Diamagnetism and the Landau bound combined

(a) A particle in the plane has H = Π² + V, where Π = p − A and ħ = 2m = 1. The field curl A is B = 3r, and V = r⁴/2 + r²/2. Enclose its lowest energy E₀ over all angular momenta.
(b) As in (a), with V = r⁴ + r²/2.

Bounds are rounded outwards (lower ones down, upper ones up). Gaps and percentages come from the rounded numbers as printed.

(a) As [Π₁, Π₂] = iB, Π² − B is a square. By the diamagnetic inequality also Π² ≥ div W − W² for any radial field W, with div W = W′ + W/r. Mixing them in shares θ and 1 − θ gives H ≥ U = V + θB + (1 − θ)(div W − W²).

θ = 1 has U = r⁴/2 + r²/2 + 3r, and so E₀ ≥ 0.

θ = 0 with W = r²/8 + 9r/8 has
  U = r⁴/2 + r²/2 + (−r⁴/64 − 9r³/32 − 81r²/64 + 3r/8 + 9/4) = 31r⁴/64 − 9r³/32 − 49r²/64 + 3r/8 + 9/4
  U − 41/20 = 31r⁴/64 − 9r³/32 − 49r²/64 + 3r/8 + 1/5 = r(r − 1)²(31r/64 + 11/16) + (1/8)(r − 5/4)² + 3/640 ≥ 0
so E₀ ≥ 41/20 = 2.05.

θ = 1/2 with W = 2r + 1/20 has
  U = r⁴/2 + r²/2 + (1/2)·3r + (1/2)(−4r² − r/5 + 1599/400 + 1/(20r)) = r⁴/2 − 3r²/2 + 7r/5 + 1599/800 + 1/(40r)
  r(U − 7/3) = r⁵/2 − 3r³/2 + 7r²/5 − 803r/2400 + 1/40 = (r − 1/6)²[(r − 1)²(r/2 + 2/3) + (1/2)(r − 5/8)² + 73/1920] + r²/108 + 4r/675 ≥ 0
so E₀ ≥ 7/3 > 2.33.

Upper bound. Take A azimuthal, of size r². Radial states see the potential 3r⁴/2 + r²/2. The state ψ = e^(−ar²/2) has ⟨rⁿ⁺²⟩/⟨rⁿ⟩ = (n + 2)/(2a), and kinetic energy a. So ⟨H⟩ = a + 3/a² + 1/(2a), which has a minimum near a = 1.91, and a = 2 gives E₀ ≤ 2 + 3/4 + 1/4 = 3.

So 2.33 ≤ E₀ ≤ 3.00, a gap of 28% of ⟨Π²⟩ (2.42). Numerically (uncertified) E₀ ≈ 2.961. On the same scale the lower bounds 0.00, 2.05 and 2.33 miss it by 122%, 38% and 26%, and the upper by 1.6%.

(b) θ = 1 has U = r⁴ + r²/2 + 3r, and so E₀ ≥ 0.

θ = 0 with W = r²/4 + 5r/4 has
  U = r⁴ + r²/2 + (−r⁴/16 − 5r³/8 − 25r²/16 + 3r/4 + 5/2) = 15r⁴/16 − 5r³/8 − 17r²/16 + 3r/4 + 5/2
  U − 61/25 = 15r⁴/16 − 5r³/8 − 17r²/16 + 3r/4 + 3/50 = (r − 9/10)²(15r²/16 + 17r/16 + 2/27) + 143r²/8640 + 109r/4800 ≥ 0
so E₀ ≥ 61/25 = 2.44.

θ = 1/4 with W = r²/6 + 5r/3 has
  U = r⁴ + r²/2 + (1/4)·3r + (3/4)(−r⁴/36 − 5r³/9 − 25r²/9 + r/2 + 10/3) = 47r⁴/48 − 5r³/12 − 19r²/12 + 9r/8 + 5/2
  U − 5/2 = 47r⁴/48 − 5r³/12 − 19r²/12 + 9r/8 = r(r − 1)²(47r/48 + 57/64) + (125/192)r(r − 3/5)² ≥ 0
so E₀ ≥ 5/2 = 2.5.

Upper bound. Take A azimuthal, of size r². Radial states see the potential 2r⁴ + r²/2. The state ψ = e^(−ar²/2) has ⟨rⁿ⁺²⟩/⟨rⁿ⟩ = (n + 2)/(2a), and kinetic energy a. So ⟨H⟩ = a + 4/a² + 1/(2a), which has a minimum near a = 2.08, and a = 2 gives E₀ ≤ 2 + 1 + 1/4 = 13/4 = 3.25.

So 2.50 ≤ E₀ ≤ 3.25, a gap of 30% of ⟨Π²⟩ (2.51). Numerically (uncertified) E₀ ≈ 3.207. On the same scale the lower bounds 0.00, 2.44 and 2.50 miss it by 128%, 31% and 28%, and the upper by 1.7%.